Temple and Schur bounds for Fe₄ as a sulfide-bridged cubane

Sites 1, 2 are Fe³⁺ (s = 5/2); sites 3, 4 are Fe²⁺ (s = 2). H = Σ J Sᵢ·Sⱼ over 6 bonds (model values, cm⁻¹):
J = 220 on 1–2, 1–3
J = 200 on 1–4, 2–3, 2–4
J = 50 on 3–4
Bound E(S), the lowest energy of total spin S, and find the ground state's spin.

Bounds are rounded outwards (lower ones down, upper ones up), and the squared elements w and the terms of Schur's sum are rounded up. Errors and differences come from the printed numbers.

With S(…) summing spins, H is H₀ = 220 S₁·S₂ + 50 S₃·S₄ + 200 S(1,2)·S(3,4) plus V = 20 S₁·S₃. If S(1,2) and S(3,4) have spins a and b, H₀ has Kambe's levels ε = 10 a(a+1) − 75 b(b+1) + 100 S(S+1) − 2225. Also 20 S₁·S₃ ≥ −20×2×(5/2 + 1) = −140.

By Weyl, a sector's nth level is at least its nth ε − 140; ρ is this bound for n = 2. Its first Kambe state has ⟨H⟩ = η ≥ E, where each bond of V adds J × projection factors × the dot product of the groups it joins. V's squared elements w to other states follow from 6j symbols, and only nonzero ones are listed. Temple gives E ≥ η − Σw/(ρ − η) if η < ρ. The Schur complement gives E ≥ L if L < ρ and Σ w/(ε − 140 − L) ≤ η − L.

S = 0, 5 multiplets: (a, b) = (4, 4) at ε = −3525, (3, 3) at −3005, (2, 2) at −2615, (1, 1) at −2355, …
  η = −3525 + 20×(1/2)×(1/2)×(−20) = −3625, and ρ = −3145.
  To (3, 3) at −3005: w = 20²×20/7 < 1143
  Temple: E ≥ −3625 − 1143/480 ≥ −3627.39.
  Schur: L = −3627.37 works, as 1143/482.37 ≤ 2.37 ≤ 2.37.

S = 1, 13 multiplets: (a, b) = (3, 4) at ε = −3405, (4, 4) at −3325, (5, 4) at −3225, (2, 3) at −2865, …
  η = −3405 + 20×(1/2)×(1/2)×(−15) = −3480, and ρ = −3465.
  To (4, 4) at −3325: w = 20²×25/36 < 277.8
  To (2, 3) at −2865: w = 20²×729/196 < 1488
  To (3, 3) at −2805: w = 20²×27/112 < 96.43
  To (4, 3) at −2725: w = 20²×5/1764 < 1.134
  Temple: E ≥ −3480 − 1863.364/15 ≥ −3604.23, worse than Weyl's −3545.
  Schur: L = −3493.11 works, as 277.8/28.11 + 1488/488.11 + 96.43/548.11 + 1.134/628.11 ≤ 9.883 + 3.049 + 0.176 + 0.002 = 13.11 ≤ 13.11.

Diagonalization certifies −3627.04372 ≤ E(0) ≤ −3627.04371. Errors from that upper end, relative to η − E ≈ −3625 + 3627.04371 = 2.04371, with Schur and Ritz keeping the lowest Kambe states exactly:
  Weyl: ≥ −3665 (1857%)
  Temple: ≥ −3627.39 (17%)
  1 state: ≥ −3627.37 (16%), ≤ −3625 (100%)
  2 states: ≥ −3627.0450 (0.063%), ≤ −3627.033 (0.52%)
  3 states: ≥ −3627.04373 (<0.01%), ≤ −3627.04367 (<0.01%)
Second-order perturbation theory, −3625 − 1143/520 ≈ −3627.20, is too low by 7.6% of η − E.

For other spins Weyl gives E(2) ≥ −3205 from (2, 4), E(3) ≥ −2645 from (1, 4), E(4) ≥ −1865 from (0, 4), and no less for the rest. So S = 0 is lowest, by between −3493.11 + 3627.04371 = 133.93371 and −3480 + 3627.04372 = 147.04372 cm⁻¹.